Six quantum particles joined as a ladder with three rungs: bounds from springs

Six distinguishable particles of mass 1, except that numbers 1, 3, 4 and 6 have mass 10, move in the three-dimensional continuum at zero total momentum. They are bonded along 12, 14, 23, 25, 36, 45, 56, and H = Σpᵢ²/2mᵢ + Σ_bonds v(r), with ħ = 1. Bound the ground-state energy E for v = −1/√r and v = r.

Bounds are rounded outwards (lower ones down, upper ones up), and the constants in their formulas in the safe direction. Percentages come from the printed numbers.

If the kinetic energy is at least Σap², with each p conjugate to its bond, then E is at least the sum of the lowest levels e(a) of ap² + v. The naive split divides each particle's 1/2m equally among its bonds. Any springs kr²/2 on the bonds give a split that wastes nothing: if their ground state has ⟨r²⟩ = (3/2)D on a bond, then a = kD²/2 and p = Σₗ⟨rₗ·r⟩pₗ/⟨r²⟩ (optimized Hall–Post). In the tables D, a and e are rounded down in turn, and sums count each bond of a row. For k = 1 the normal modes' z = ω² solve (10z − 1)(10z − 3)(10z − 21)(10z² − 43z + 10) = 0, and are 0.100, 0.247, 0.300, 2.10, 4.05, so Σω = ΣD ≈ 4.823.
bonds | naive a | D | a
12, 23, 45, 56 | 1/40 + 1/6 = 23/120 | 0.75591 | 0.28569
14, 36 | 1/40 + 1/40 = 1/20 | 0.38177 | 0.07287
25 | 1/6 + 1/6 = 1/3 | 1.03586 | 0.53650

For v = −1/√r, scaling gives e(a) ≥ −0.438042/a^(1/3). The best springs obey k ∝ 1/D^(5/4), solved by iteration (0.06 s) and rounded.
bond | naive e | e at k = 1 | tuned k | D | a | e
12 (×4) | −0.7598 | −0.6651 | 0.16 | 1.87939 | 0.28256 | −0.6676
14 (×2) | −1.1891 | −1.0488 | 1 | 0.43469 | 0.09447 | −0.9618
25 | −0.6318 | −0.5391 | 0.096 | 2.83739 | 0.38643 | −0.6014
Summing over bonds gives E ≥ −6.0492 (naive), −5.2971 (k = 1) and −5.1954 (tuned k). Parabolas α + 0.657 kr²/2 that touch v lie above it, so envelope theory gives Σα + (3/2)Σω ≤ −7.1268 + 3.5169 × √0.657, and E ≤ −4.2761. A Gaussian with variances sD has ⟨H⟩ ≤ 0.87922/s − 5.7191/s^(1/4), so E ≤ −5.0440 at s = 0.523. Write it as exp(−ρ²/4s). Any function of this hyperradius ρ sees at most −0.23446∇² − 11.015/√ρ in 15 dimensions, the operator that reproduces those terms, so E ≤ −5.0769. A sum of 50 Gaussians reaches −5.1514 (13 s).
Thus −5.1954 ≤ E ≤ −5.1514. Relative to the best upper bound, the three splits fall short by 17%, 2.8% and 0.85%, and the envelope misses by 17%. Tuning the springs closes 70% of the gap left at k = 1.

For v = r, scaling gives e(a) ≥ 2.3381 a^(1/3). The best springs obey k ∝ 1/√D, solved by iteration (0.05 s) and rounded.
bond | naive e | e at k = 1 | tuned k | D | a | e
12 (×4) | 1.348 | 1.53990 | 0.66 | 0.93217 | 0.28675 | 1.54181
14 (×2) | 0.861 | 0.97659 | 1 | 0.40150 | 0.08060 | 1.00996
25 | 1.621 | 1.89985 | 0.55 | 1.32731 | 0.48448 | 1.83634
Summing over bonds gives E ≥ 8.735 (naive), 10.01263 (k = 1) and 10.02350 (tuned k). Parabolas α + 1.4 kr²/2 that touch v lie above it, so envelope theory gives Σα + (3/2)Σω ≤ 3.529 + 5.991 × √1.4, and E ≤ 10.618. A Gaussian with variances sD has ⟨H⟩ ≤ 1.49775/s + 10.0236 √s, so E ≤ 10.0523 at s = 0.447. Functions of its hyperradius see at most −0.399400∇² + 2.63155 ρ in 15 dimensions, so E ≤ 10.0449. A sum of 50 Gaussians reaches 10.0334 (2.8 s).
Thus 10.02350 ≤ E ≤ 10.0334. Relative to the best upper bound, the three splits fall short by 13%, 0.21% and 0.099%, and the envelope misses by 5.8%. Tuning the springs closes 52% of the gap left at k = 1.